Building a superpotential for a power-law potential, one function at a time

In the continuum in three dimensions, H = −∇² + V(r) (ħ = 1, mass ½), with V(r) = r^(5/4). Bound the lowest level E with ℓ = 3 and with ℓ = 6 by factorizing H. Errors are relative to the kinetic energy.

Bounds are rounded outwards (lower ones down, upper ones up). Errors come from the printed numbers, unless stated otherwise.

For ℓ = 3 and any φ(r), let A = d/dr − 4/r + φ. On reduced radial functions H = A†A + L, where L = V + φ′ + 8φ/r − φ², so E ≥ inf L (Barta), as A†A ≥ 0. If the solution of Au = 0 has a finite norm and energy, it gives the upper bound ⟨L⟩. Maximizing inf L is a convex problem. Of 33 candidate terms, each step adds the one that does best and can be rounded and proved in interval arithmetic, with near ties going to the shorter formula. A few of the others, picked by rank, are compared with it, using unrounded and uncertified optima. The tables give each step's bounds, L at a few radii, and the time to round and prove the lower bound. Errors are measured from the middle of the node count's interval.

1. Alone, r e^(−0.1r) leaves an error of 2.2%. Using r^(5/8) instead would make it 1.9 times as large, and using r/(25 + r²) instead would make it 3.1 times as large. With φ = 0.7r e^(−0.1r), L = r^(5/4) + 6.3e^(−0.1r) − 0.07r e^(−0.1r) − 0.49r²e^(−0.2r) ≥ 6.039, tightest at r ≈ 2.9.
2. Adding r e^(−0.04r²) removes 95% of the error. That gain would be 99.5% as large with r/(25 + r²), under 1% with r^(5/8) and under 1% with 1/r. With φ = 0.88r e^(−0.1r) − 0.1826r e^(−0.04r²), L = r^(5/4) + 7.92e^(−0.1r) − 0.088r e^(−0.1r) − 0.7744r²e^(−0.2r) − 1.6434e^(−0.04r²) + 0.014608r²e^(−0.04r²) + 0.321376r²e^(−0.02r(5 + 2r)) − 0.03334276r²e^(−0.08r²) ≥ 6.0878, tightest at r ≈ 2.5 and 4.2.
3. Adding r/√(25 + r²) removes 67% of the error. That gain would be 92% as large with r/(4 + r²), under 1% with √(1 + r) and under 1% with a constant. With φ = 0.744r e^(−0.1r) − 0.173r e^(−0.04r²) + 0.5464r/√(25 + r²), φ′ = 0.0744(10 − r)e^(−0.1r) + 0.00692(2r² − 25)e^(−0.04r²) + 13.66/(25 + r²)^(3/2) and L ≥ 6.08942, tightest at r ≈ 2.3 and 3.6.

A validated node count gives 6.09021807 < E < 6.09021808, with a kinetic energy near 2.34.
step | lower | error | upper | error | L(1) | L(2.1) | L(2.8) | L(3.6) | L(5) | time
1 | 6.039 | 2.2% | u ∉ L² | – | 6.236 | 6.096 | 6.041 | 6.087 | 6.579 | 20 ms
2 | 6.0878 | 0.10% | u ∉ L² | – | 6.1363 | 6.0902 | 6.0883 | 6.0895 | 6.1011 | 50 ms
3 | 6.08942 | 0.034% | 6.0902257 | 0.00033% | 6.09195 | 6.08956 | 6.08966 | 6.08942 | 6.1207 | 0.1 s

Refitting without one term multiplies the final unrounded error by 160 (r e^(−0.1r)), 59 (r e^(−0.04r²)) and 3.1 (r/√(25 + r²)). At step 3 the dual optimum (uncertified), the lowest-energy distribution that these terms can't rule out, puts probabilities 0.005, 0.570 and 0.425 at r ≈ 0.431, 2.27 and 3.67. Its ⟨r⟩ ≈ 2.86 and ⟨V⟩ ≈ 3.75 compare with the true 2.86 and 3.75.

For ℓ = 6, L = V + φ′ + 14φ/r − φ².

1. Alone, r^(5/8) leaves an error of 2.6%. Using r/√(25 + r²) instead would make it 1.1 times as large, and using r e^(−0.1r) instead would make it 1.1 times as large. With φ = 0.8r^(5/8), L = 11.7/r^(3/8) + 0.36r^(5/4) ≥ 8.992, tightest at r ≈ 4.1. Here u = r⁷ exp(−32r^(13/8)/65).
2. Adding r e^(−0.5r) removes 97% of the error. That gain would be 98% as large with r/(4 + r²). With φ = 0.876r^(5/8) − 0.3811r e^(−0.5r), L = 12.8115/r^(3/8) + 0.232624r^(5/4) − 5.7165e^(−0.5r) + 0.19055r e^(−0.5r) + 0.6676872r^(13/8) e^(−0.5r) − 0.14523721r²e^(−r) ≥ 9.0788, tightest at r ≈ 3.1 and 4.7. Here u = r⁷ exp(−876r^(13/8)/1625 − 1.5244e^(−0.5r) − 0.7622r e^(−0.5r)).
3. Adding r/√(1 + r²) removes 68% of the error. That gain would be 22% as large with √r. With φ = r^(5/8) − 0.092r e^(−0.5r) − 0.4656r/√(1 + r²), L = 14.625/r^(3/8) − 6.984/√(1 + r²) + 0.9312r^(13/8)/√(1 + r²) − 1.38e^(−0.5r) + 0.046r e^(−0.5r) + 0.184r^(13/8) e^(−0.5r) − 0.21678336r²/(1 + r²) − 0.0856704r²e^(−0.5r)/√(1 + r²) + 0.4656r²/(1 + r²)^(3/2) − 0.008464r²e^(−r) ≥ 9.08031, tightest at r ≈ 3.0 and 4.6.

A validated node count gives 9.08103177 < E < 9.08103178, with a kinetic energy near 3.49.
step | lower | error | upper | error | L(2) | L(3.2) | L(3.9) | L(4.7) | L(6) | time
1 | 8.992 | 2.6% | 9.0862 | 0.15% | 9.878 | 9.105 | 8.996 | 9.040 | 9.356 | 10 ms
2 | 9.0788 | 0.064% | 9.081043 | 0.00032% | 9.1485 | 9.0790 | 9.0804 | 9.0789 | 9.0983 | 50 ms
3 | 9.08031 | 0.021% | 9.0810332 | 0.000041% | 9.1057 | 9.08039 | 9.08072 | 9.08037 | 9.08706 | 80 ms

At step 3 the dual optimum (uncertified), the lowest-energy distribution that these terms can't rule out, puts probabilities 0.43 and 0.57 at r ≈ 3.08 and 4.58. Its ⟨r⟩ ≈ 3.94 and ⟨V⟩ ≈ 5.57 compare with the true 3.94 and 5.59.

These factorizations alone put the excitation energy between 2.9900 and 2.9917.